Ground state of a quantum tree with five Dirichlet ends

The wires are AB, AC, AD, BE, DF, EG, FH, FI, BO, DO, EO, GO, GO of length 1. On each, the Hamiltonian is −d²/dx². At an end marked O, ψ = 0. At the vertices A to I, ψ is continuous and its outgoing slopes add up to zero. Bound the lowest level λ₁.

Bounds are rounded outwards (lower ones down, upper ones up), and the tabulated energies are rounded up. Gaps come from the printed bounds.

The total length is 13, and cutting AC, DF, FH or FI would isolate a part from O, so rearrangement onto an interval with one free end gives λ₁ ≥ π²/676 ≥ 0.0146.

The torsion function w solves −w″ = 1. Its vertex values, named after the vertices, obey Σ(own − neighbour's)/ℓ = Σℓ/2, summed over a vertex's wires, of lengths ℓ:

6A − 2B − 2C − 2D = 3
−2A + 6B − 2E = 3
−2A + 2C = 1
−2A + 6D − 2F = 3
−2B + 6E − 2G = 3
−2D + 6F − 2H − 2I = 3
−2E + 6G = 3
−2F + 2H = 1
−2F + 2I = 1

So (A, B, C, D, E, F, G, H, I) = (408, 236, 455, 392, 159, 627, 100, 674, 674)/94.

wire | ℓ | w, with x from the first end | maximum | ∫w | ∫w²
AB | 1 | 204/47 − 125x/94 − x²/2 | 204/47 at A | 3.5089 | 12.59
AC | 1 | 204/47 + x − x²/2 | 4.840 at C | 4.6738 | 21.87
AD | 1 | 204/47 + 31x/94 − x²/2 | 4.395 at x = 31/94 | 4.3387 | 18.83
BE | 1 | 118/47 − 15x/47 − x²/2 | 118/47 at B | 2.1844 | 4.83
DF | 1 | 196/47 + 3x − x²/2 | 6.670 at F | 5.5035 | 30.81
EG | 1 | 159/94 − 6x/47 − x²/2 | 1.691 at E | 1.4610 | 2.17
FH | 1 | 627/94 + x − x²/2 | 337/47 at H | 7.0035 | 49.07
FI | 1 | 627/94 + x − x²/2 | 337/47 at I | 7.0035 | 49.07
BO | 1 | 118/47 − 189x/94 − x²/2 | 118/47 at B | 1.3387 | 2.32
DO | 1 | 196/47 − 345x/94 − x²/2 | 196/47 at D | 2.1684 | 6.15
EO | 1 | 159/94 − 56x/47 − x²/2 | 1.691 at E | 0.9291 | 1.10
GO | 1 | 50/47 − 53x/94 − x²/2 | 50/47 at G | 0.6152 | 0.47
GO | 1 | 50/47 − 53x/94 − x²/2 | 50/47 at G | 0.6152 | 0.47

For a positive function, the least value of −w″/w is a lower bound (Barta), so λ₁ ≥ 1/max w ≥ 0.1394. As a trial state, w gives λ₁ ≤ ∫w/∫w² ≈ 41.34/199.8, at most 0.2070.

Grounding one more vertex (ψ = 0 there) gives a lowest level of at most λ₂. The new torsion function peaks at 5 for A, 19/3 for B, 6.028 for C, 3 for D, 97/14 for E, 28/9 for F, 64/9 for G, 3.664 for H and 3.664 for I. With D grounded it has A = 30/17, B = 26/17, C = 77/34, E = 45/34, F = 5/2, G = 16/17, H = 3, I = 3 and peaks at H and at I, so Barta gives λ₂ ≥ 0.333.

With more digits, the energy of w is 41.344/199.76 ≈ 0.20697, and its variance is 13/199.76 − 0.20697² ≈ 0.022242. Temple's bound is 0.20697 − 0.022242/(0.333 − 0.20697), so λ₁ ≥ 0.0304, no better than Barta's 0.1394. Each further step solves −v″ = w and replaces w by v. The table gives its energy and variance, and Temple's bound both with λ₂ ≥ 0.333 and with λ₂ ≥ 0.552, which an exact count of levels proves.

step | upper | variance | lower, with 0.333 | with 0.552 | smaller gap/upper | time so far
1 | 0.2070 | 0.02224 | 0.0304 | 0.1425 | 31% | <1 ms
2 | 0.18581 | 0.000780 | 0.1805 | 0.1836 | 1.2% | 2 ms
3 | 0.184232 | 6.8×10⁻⁵ | 0.18377 | 0.18404 | 0.10% | 4 ms
4 | 0.184073 | 7.2×10⁻⁶ | 0.184024 | 0.184053 | 0.011% | 6 ms